Bounds on the magnetization of the extended Hubbard model on a chain with pentagons and four sites per cell at n = 1

Spin-½ electrons move on an infinite one-dimensional lattice with sites A, B, C and D in each cell. Each cell's bonds, with the far end's cell offset in brackets, are of three types:
  α: A–B
  β: B–C, A–C(1)
  γ: C–D, D–C(1)
Coordination numbers are 2 for A, B and D, and 4 for C.

  H = Σ_bonds [−t T_ij + V q_i q_j] + Σ_sites (U/2) q_i²,

with T_ij = Σ_σ (c†_iσ c_jσ + h.c.) and q_i = n_i − 1. Here t = 1, V = 3 and U = 12. There is n = 1 electron per site. Let m be twice the total Sᶻ per site, and e(m) the lowest energy per site at that m. How large can m be in a ground state, with and without a field term −b m?

Bounds are rounded outwards (lower ones down, upper ones up), and the lines' intercepts down; a tiny safety margin can shift even round values. Percentages come from the printed numbers, and the percentage of saturation is rounded up.

Lower bounds come from Anderson's argument. In a symmetry-averaged state equivalent terms have equal means, so one cell of H − μ Σ q_i − 2bSᶻ has the same mean as any cluster operator h with the same total coefficient for each type of term. That mean is at least the lowest level of h over all particle numbers. The equivalent sites are A ~ B. The coefficients are optimized on the sites A0 B0 C0 D0, and then on A0 B0 C0 D0 B1 C1 D1, there with T_ij and S_i·S_j allowed on further pairs (S_i the spin at i), in 6 s a point. Sites are named by position, so B1 is site B of cell 1. Upper bounds are from matrix-product states of bond dimension up to 56. The gap between the two is given relative to the energy 0.3173 that the lowest trial state gains over uncorrelated sites, filled at random so as to minimize just the on-site terms. These have energy 0.

At m = 1/4, with sites numbered from 1 as listed, the coefficients on four sites, at μ = 0 and b = 0.21, round to
  h = −T_12 − 2 T_23 − 2 T_34 − 0.1 q_1² + 12.1 q_2² + 6 q_3² + 6 q_4² + 3 q_1 q_2 + 6 q_2 q_3 + 6 q_3 q_4 − 0.41 Sᶻ_1 − 0.43 Sᶻ_2 − 0.42 Sᶻ_3 − 0.42 Sᶻ_4.
With 0, 1, 2, … electrons the lowest levels are about 39.00, 16.58, 2.92, −2.856, −2.863, −2.856, 2.92, 16.58, 39.00. The proved minimum gives e ≥ [−2.8628 + 0.21]/4 = −0.6632. A separate certificate, not shown, has less rounded coefficients, and its own minimum over all particle numbers gives −0.6624.

At m = 5/6, the coefficients on four sites, at μ = 0 and b = 1.18, round to
  h = −T_12 − 2 T_23 − 2 T_34 − 0.13 q_1² + 12.13 q_2² + 6 q_3² + 6 q_4² + 3 q_1 q_2 + 6 q_2 q_3 + 6 q_3 q_4 − 0.44 Sᶻ_1 − 4.28 Sᶻ_2 − 2.36 Sᶻ_3 − 2.36 Sᶻ_4.
The levels are about 39.00, 14.82, 0.32, −4.707, −4.720, −4.707, 0.32, 14.82, 39.00. The proved minimum gives e ≥ [−4.7201 + 1.18 × 10/3]/4 ≥ −0.1967. A separate certificate with less rounded coefficients gives −0.1961.

The table's other lower bounds, including all those on 7 sites, come from separate certificates that are not shown. Unless stated otherwise, what follows uses the better lower bound in each row. Full polarization is m = 1. Each certificate holds at every m, as a line of slope b below e(m).
m | lower bound, 4 sites | lower bound, 7 sites | upper bound | gap | the better bound's line
0 | −0.7144 | −0.3418 | −0.3173 | 7.7% | −0.3418
1/4 | −0.6624 | −0.3204 | −0.3011 | 6.1% | −0.3532 + 0.131m
1/2 | −0.5877 | −0.2746 | −0.2658 | 2.8% | −0.4721 + 0.395m
2/3 | −0.3919 | −0.1929 | −0.1848 | 2.6% | −0.5343 + 0.512m
3/4 | −0.2940 | −0.1485 | −0.1416 | 2.2% | −0.5933 + 0.593m
5/6 | −0.1961 | −0.0991 | −0.0958 | 1.0% | −0.5933 + 0.593m
The fully polarized state is a single product state, with e(1) = 0 exactly.

Without a field, no line may lie above a trial energy at the ground state's m. Here the state with m = 0 reaches −0.3173, so m ≤ (−0.3173 + 0.3532)/0.131 ≤ 0.28. That is 28% of saturation at most. By convexity and spin reversal e(0) is the minimum, so full polarization costs at least 0.0000 + 0.3173 = 0.3173 and at most 0.0000 + 0.3418 = 0.3418 per site. To beat the state with m = 5/6, saturation needs b ≥ (0.0000 + 0.0958)/(1/6) ≥ 0.574.

In a field, m minimizes e − bm. A line a + sm and a trial value Φ of e − bm then require a + (s − b)m ≤ Φ.
  At b = 0.12 the state with m = 1/4 reaches −0.3311, so m ≤ (−0.3311 + 0.4721)/(0.395 − 0.12) ≤ 0.52.
  At b = 0.24 the state with m = 1/2 reaches −0.3858, so m ≥ (−0.3858 + 0.3532)/(0.131 − 0.24) ≥ 0.29 and m ≤ (−0.3858 + 0.5343)/(0.512 − 0.24) ≤ 0.55.
  At b = 0.36 the state with m = 1/2 reaches −0.4458, so m ≥ (−0.4458 + 0.3532)/(0.131 − 0.36) ≥ 0.40 and m ≤ (−0.4458 + 0.5343)/(0.512 − 0.36) ≤ 0.59.
  At b = 0.48 the state with m = 1/2 reaches −0.5058, so m ≥ (−0.5058 + 0.3532)/(0.131 − 0.48) ≥ 0.43 and m ≤ (−0.5058 + 0.5933)/(0.593 − 0.48) ≤ 0.78.

Convexity also brackets the field that holds a given m between chords (lower limits under 0.01 are left out):
  m = 1/4: b ≤ (−0.2658 + 0.3204)/0.25 ≤ 0.22
  m = 1/2: b ≥ (−0.2746 + 0.3011)/0.25 ≥ 0.10 and b ≤ (−0.1416 + 0.2746)/0.25 ≤ 0.54
  m = 2/3: b ≥ (−0.1929 + 0.2658)/(1/6) ≥ 0.43 and b ≤ (0.0000 + 0.1929)/(1/3) ≤ 0.58
  m = 3/4: b ≥ (−0.1485 + 0.2658)/0.25 ≥ 0.46 and b ≤ (0.0000 + 0.1485)/0.25 ≤ 0.60
  m = 5/6: b ≥ (−0.0991 + 0.1848)/(1/6) ≥ 0.51 and b ≤ (0.0000 + 0.0991)/(1/6) ≤ 0.60